Electron capture from hydrogen (n = 2) into Mg¹¹⁺ (n = 15)

An electron in ℝ³ has H = −½Δ − 12/r_A − 1/r_B in atomic units, with A and B fixed R apart. In ξ = (r_A+r_B)/R and η = (r_B−r_A)/R, the level 16uσ of MgH¹²⁺ has axial angular momentum m = 0, no node in ξ and 15 nodes in η, and 17vσ has one more in η (the names are those of the united atom). How close do their energies E come for 50 ≤ R ≤ 60?

Bounds are rounded outwards (lower ones down, upper ones up). Percentages and the tables' bounds on the gap come from the printed numbers.

A's n = 15 parabolic state with n₁ = 0, n₂ = 14 has E ≈ −8/25 − 1/R − 105/(4R²) − 2975/(4R³), and B's n = 2 state with n₂ = 1 has E ≈ −1/8 − 12/R − 36/R² − 72/R³. To order 1/R these uncertified curves meet at 11/(39/200) = 56.4, and with all their terms at 56.2. Their combinations have 14 + 1 = 15 or 16 nodes in η.

With E = −2p²/R², 2r_Ar_B(H−E) is the sum of X = −∂(ξ²−1)∂ + p²(ξ²−1) − 13Rξ on ξ > 1 and Y = −∂(1−η²)∂ + p²(1−η²) − 11Rη on |η| < 1. Both levels use X's lowest eigenvalue α, with Y's 16th or 17th β. Those never coincide, so 16uσ and 17vσ can't cross. As α + β grows with p and vanishes at a level, the level is above a trial energy exactly when α + β > 0 there. On Laguerre and Legendre series, X and Y are diagonal plus a sum of squares. Dropping the squares beyond a cut gives exact floors under α and β, and zeroing the coefficients beyond it gives ceilings.
At R = 55.2 and p = 23.3, 16uσ has α ≤ −688.6 and β ≤ 686.6, so α + β ≤ −2, and 17vσ has α ≥ −688.7 and β ≥ 688.9, so α + β ≥ 0.2. In Y, 542.9(1−η²) − 607.2η crests at η = −0.56 with the value 712.7, 26.1 above 16uσ's β ≈ 686.6, so the electron has to tunnel from B to A.

At 55.2, cuts at N Laguerre and L Legendre terms give:
N | L | 16uσ | 17vσ | apart by at least | time
3 | 29 | [−0.823, −0.348] | [−0.718, −0.319] | overlap | 30 ms
3 | 32 | [−0.608, −0.356] | [−0.515, −0.337] | overlap | 30 ms
4 | 35 | [−0.408, −0.357] | [−0.364, −0.350] | overlap | 40 ms
4 | 38 | [−0.3606, −0.3579] | [−0.3565, −0.3553] | 0.0014 | 40 ms
4 | 41 | [−0.35850, −0.35839] | [−0.35587, −0.35577] | 0.00252 | 40 ms
5 | 45 | [−0.35842, −0.35841] | [−0.35579, −0.35578] | 0.00262 | 40 ms

From 50 to 60 the two trade places. The last column has each one's probability (uncertified) of being on B's side of the crest in Y's potential.
R | 16uσ | 17vσ | gap ≤ | on B
50 | [−0.384, −0.383] | [−0.367, −0.366] | 0.018 | 0.90, 0.11
53 | [−0.3679, −0.3678] | [−0.3605, −0.3604] | 0.0075 | 0.87, 0.12
54.5 | [−0.3610, −0.3609] | [−0.3576, −0.3575] | 0.0035 | 0.68, 0.30
55.2 | [−0.358418, −0.358417] | [−0.355789, −0.355788] | 0.00263 | 0.36, 0.63
56 | [−0.3566, −0.3565] | [−0.3529, −0.3528] | 0.0038 | 0.08, 0.90
57 | [−0.3550, −0.3549] | [−0.3488, −0.3487] | 0.0063 | 0.02, 0.97
60 | [−0.352, −0.351] | [−0.337, −0.336] | 0.016 | <0.01, 0.99

A table says nothing between its rows, but the product RE falls as R grows, by the virial theorem. So on a stretch [x, y] the gap is at least (y × 17vσ's floor at y − x × 16uσ's ceiling at x)/y. For instance,
on [57.9, 60], (57.9×0.353 − 60×0.337)/60 ≥ 0.00364;
on [56.8, 57.9], (56.8×0.3552 − 57.9×0.3451)/57.9 ≥ 0.00335;
on [56.11, 56.8], (56.11×0.3563 − 56.8×0.3496)/56.8 ≥ 0.00237;
on [55.4, 55.69], (55.4×0.3578 − 55.69×0.3541)/55.69 ≥ 0.00183;
on [55.15, 55.4], (55.15×0.3585 − 55.4×0.3552)/55.4 ≥ 0.00168;
on [54.89, 55.15], (54.89×0.3594 − 55.15×0.356)/55.15 ≥ 0.00170;
on [50.5, 52.9], (50.5×0.3809 − 52.9×0.3607)/52.9 ≥ 0.00291;
on [50, 50.5], (50×0.383 − 50.5×0.366)/50.5 ≥ 0.0132.
12 stretches prove a gap of at least 0.00150, 24 stretches (1.2 s) prove 0.00240, and 56 stretches (2.7 s) prove 0.00259. So the least gap is in [0.00259, 0.00263], which fixes it to 1.5%; its top end is 2.1% of hydrogen's n = 2 binding energy.

The slopes of the two series differ by 11/R² + 19.5/R³ − 2015/R⁴ = 0.00351 at R = 55.2. With that, Landau–Zener theory (no bound) gives even odds of capture in one passage at the radial speed π(0.00263)²/(2 ln 2 × 0.00351) = 0.0045.